A one-dimensional cluster ABC with contact forces

The real line holds one particle A of mass 2, one particle B of mass 1 and a fixed centre C. H = Σpᵢ²/2mᵢ + Σgᵢⱼδ(xᵢ − xⱼ) over three pairs (ħ = 1), where g(AB) = 2, g(AC) = −1 and g(BC) = −2. Is ABC stable, and where is the bottom E of its spectrum?

Decimal bounds, including those on the binding energy, are rounded outwards (lower ones down, upper ones up). Percentages come from the printed bounds.

A pair of reduced mass μ has the cusp exp(−κ|x|), with κ = −μg: κ(AB) = −2 × 2/3 = −4/3, κ(AC) = 1 × 2 = 2 and κ(BC) = 2 × 1 = 2. So AC is bound at −½ × 2 × 1 = −1 and BC is bound at −½ × 2 × 2 = −2.

Share each particle's kinetic energy equally among its attractive pairs (one for A, one for B), which then have reduced masses μ(AC) = 2 and μ(BC) = 1. Dropping the AB repulsion leaves E ≥ −Σμg²/2 = −3.

Barta: E is at least the least Hψ/ψ of any positive ψ. The product ψ of the three cusps cancels every δ, and decays in each gap at the rate a = Σκ of the pairs spanning it. With vᵢ = −∂ᵢ ln ψ/mᵢ, the three orderings up to reflection have
ordering | a | v | Hψ/ψ = −Σ½mv² | probability
ABC | 2/3, 4 | −1/3, −10/3, 0 | −1/9 − 50/9 = −17/3 | 1/8
ACB | 2/3, 2/3 | −1/3, 0, 2/3 | −1/9 − 2/9 = −1/3 | 3/4
BAC | 2/3, 4 | −2/3, −5/3, 0 | −2/9 − 25/9 = −3 | 1/8
The least value, in ABC, proves E ≥ −17/3 ≥ −5.6667. The probabilities go as 1/Πa, and averaging gives E ≤ −4/3 ≤ −1.3333.

The v need not be a gradient. Squaring ∂ᵢ + mᵢvᵢ proves E ≥ −max Σ½mv² whenever the separation speeds of two neighbours, before and after their exchange, add up to at least −2g: −4 for AB, 2 for AC and 4 for BC. The centre C keeps v = 0. The optimum rounds to this, with v reversed and negated in mirror images.
ordering | v | Σ½mv²
ABC | 0, −2.07, 0 | 2.14245
ACB | −0.54, 0, 1.93 | 2.15405
BAC | 0, −1.46, 0 | 2.1316
In ACB, for instance, AC has 0.54 + 1.46 = 2 with CAB and CB has 1.93 + 2.07 = 4 with ABC. Hence E ≥ −2.15405.

For an upper bound, let the rate in a gap depend freely on the two groups that it separates: a = 0.01 for A–BC, 2 for B–AC and 2 for C–AB.
ordering | probability, rounded to sum to 1 | v | Σ½mv² | contacts Σga
ABC | 0.4988 | −0.005, −1.99, 0 | 1.980 | 0.02 − 4 = −3.98
ACB | 0.4988 | −0.005, 0, 2 | 2.000 | −0.01 − 4 = −4.01
BAC | 0.0024 | −2, 0, 0 | 2.000 | 4 − 2 = 2
The unrounded entries give E ≤ −1.9899, and sums of 3, 8 and 24 such functions give −1.9999, −1.9999 and −1.9999 (0.46 s).

Against E ≤ −2, the energy of separated fragments, relative gaps are 50% for shared kinetic energy, 183% for Barta and 7.3% for the unrounded v, whose bound is −2.1458 (9 ms). Dropping the AB repulsion lowers that to −3.000.

Thresholds are −2 for A + BC, −1 for B + AC and 0 for C + AB. The upper bound is not below the value for A + BC, so stability is left open, but the binding energy cannot exceed 0.1458.